Contact wells on a line

(a) A particle on the line has H = −d²/dx² − Σgᵢδ(x − xᵢ) (ħ²/2m = 1), with g = (3/2, 2, 1) at the points 0, 1, 2. Enclose the lowest energy E₀.
(b) As in (a), with g = (3/2, 2, 3/2).
(c) As in (a), with g = (3/2, 2, 3).

Bounds are rounded outwards (lower ones down, upper ones up). Gaps and percentages come from the rounded numbers as printed.

(a) At fixed values v on the wells, the least ∫(ψ′² + κ²ψ²) is κv·Mv. A stretch of length L adds coth κL to M's diagonal at both ends and −1/sinh κL between them, and a half-line adds 1. So E₀ ≥ −κ² exactly when κM − diag g ≥ 0, and as no off-diagonal entry is positive it is enough that κ(Mv)ᵢ ≥ gᵢvᵢ for one positive v. Rational e^κ makes M rational.

κ = ln 5 gives (coth, 1/sinh) = (13/12, 5/12) for L = 1. With v = (1, 1, 1),
  (5/3) ln 5 ≥ 3/2, as (Mv)₁ = 25/12 − 5/12 = 5/3
  (4/3) ln 5 ≥ 2, as (Mv)₂ = −5/12 + 13/6 − 5/12 = 4/3
  (5/3) ln 5 ≥ 1, as (Mv)₃ = −5/12 + 25/12 = 5/3
so E₀ ≥ −ln²5 > −2.591.

κ = ln(7/2) gives (coth, 1/sinh) = (53/45, 28/45) for L = 1. With v = (4, 6, 3),
  (224/45) ln(7/2) ≥ 6, as (Mv)₁ = 392/45 − 56/15 = 224/45
  (88/9) ln(7/2) ≥ 12, as (Mv)₂ = −112/45 + 212/15 − 28/15 = 88/9
  (14/5) ln(7/2) ≥ 3, as (Mv)₃ = −56/15 + 98/15 = 14/5
so E₀ ≥ −ln²(7/2) > −1.570.

κ = ln(10/3) gives (coth, 1/sinh) = (109/91, 60/91) for L = 1. Then v = (1, 2, 1) has Mv = (80/91, 316/91, 80/91), and κv·Mv = (80/91 + 632/91 + 80/91) ln(10/3) < 3/2 + 8 + 1 = Σgv². So E₀ ≤ −ln²(10/3) < −1.449.

So −1.570 ≤ E₀ ≤ −1.449, a gap of 8.1% of |E₀|. Numerically (uncertified) E₀ ≈ −1.4862. On the same scale the lower bounds −2.591 and −1.570 miss it by 74% and 5.6%, and the upper by 2.5%.

(b) κ = ln 5 gives (coth, 1/sinh) = (13/12, 5/12) for L = 1. With v = (1, 1, 1),
  (5/3) ln 5 ≥ 3/2, as (Mv)₁ = 25/12 − 5/12 = 5/3
  (4/3) ln 5 ≥ 2, as (Mv)₂ = −5/12 + 13/6 − 5/12 = 4/3
  (5/3) ln 5 ≥ 3/2, as (Mv)₃ = −5/12 + 25/12 = 5/3
so E₀ ≥ −ln²5 > −2.591.

κ = ln(11/3) gives (coth, 1/sinh) = (65/56, 33/56) for L = 1. With v = (3, 5, 3),
  (99/28) ln(11/3) ≥ 9/2, as (Mv)₁ = 363/56 − 165/56 = 99/28
  (113/14) ln(11/3) ≥ 10, as (Mv)₂ = −99/56 + 325/28 − 99/56 = 113/14
  (99/28) ln(11/3) ≥ 9/2, as (Mv)₃ = −165/56 + 363/56 = 99/28
so E₀ ≥ −ln²(11/3) > −1.689.

κ = ln(7/2) gives (coth, 1/sinh) = (53/45, 28/45) for L = 1. Then v = (2, 3, 2) has Mv = (112/45, 206/45, 112/45), and κv·Mv = (224/45 + 206/15 + 224/45) ln(7/2) < 6 + 18 + 6 = Σgv². So E₀ ≤ −ln²(7/2) < −1.569.

So −1.689 ≤ E₀ ≤ −1.569, a gap of 7.5% of |E₀|. Numerically (uncertified) E₀ ≈ −1.5973. On the same scale the lower bounds −2.591 and −1.689 miss it by 62% and 5.7%, and the upper by 1.8%.

(c) κ = ln(11/2) gives (coth, 1/sinh) = (125/117, 44/117) for L = 1. With v = (1, 2, 3),
  (154/117) ln(11/2) ≥ 3/2, as (Mv)₁ = 242/117 − 88/117 = 154/117
  (36/13) ln(11/2) ≥ 4, as (Mv)₂ = −44/117 + 500/117 − 44/39 = 36/13
  (638/117) ln(11/2) ≥ 9, as (Mv)₃ = −88/117 + 242/39 = 638/117
so E₀ ≥ −ln²(11/2) > −2.91.

κ = ln 5 gives (coth, 1/sinh) = (13/12, 5/12) for L = 1. Then v = (1, 3, 5) has Mv = (5/6, 4, 55/6), and κv·Mv = (5/6 + 12 + 275/6) ln 5 < 3/2 + 18 + 75 = Σgv². So E₀ ≤ −ln²5 < −2.59.

So −2.91 ≤ E₀ ≤ −2.59, a gap of 12% of |E₀|. Numerically (uncertified) E₀ ≈ −2.600. On the same scale the lower bound misses it by 12%, and the upper by 0.38%.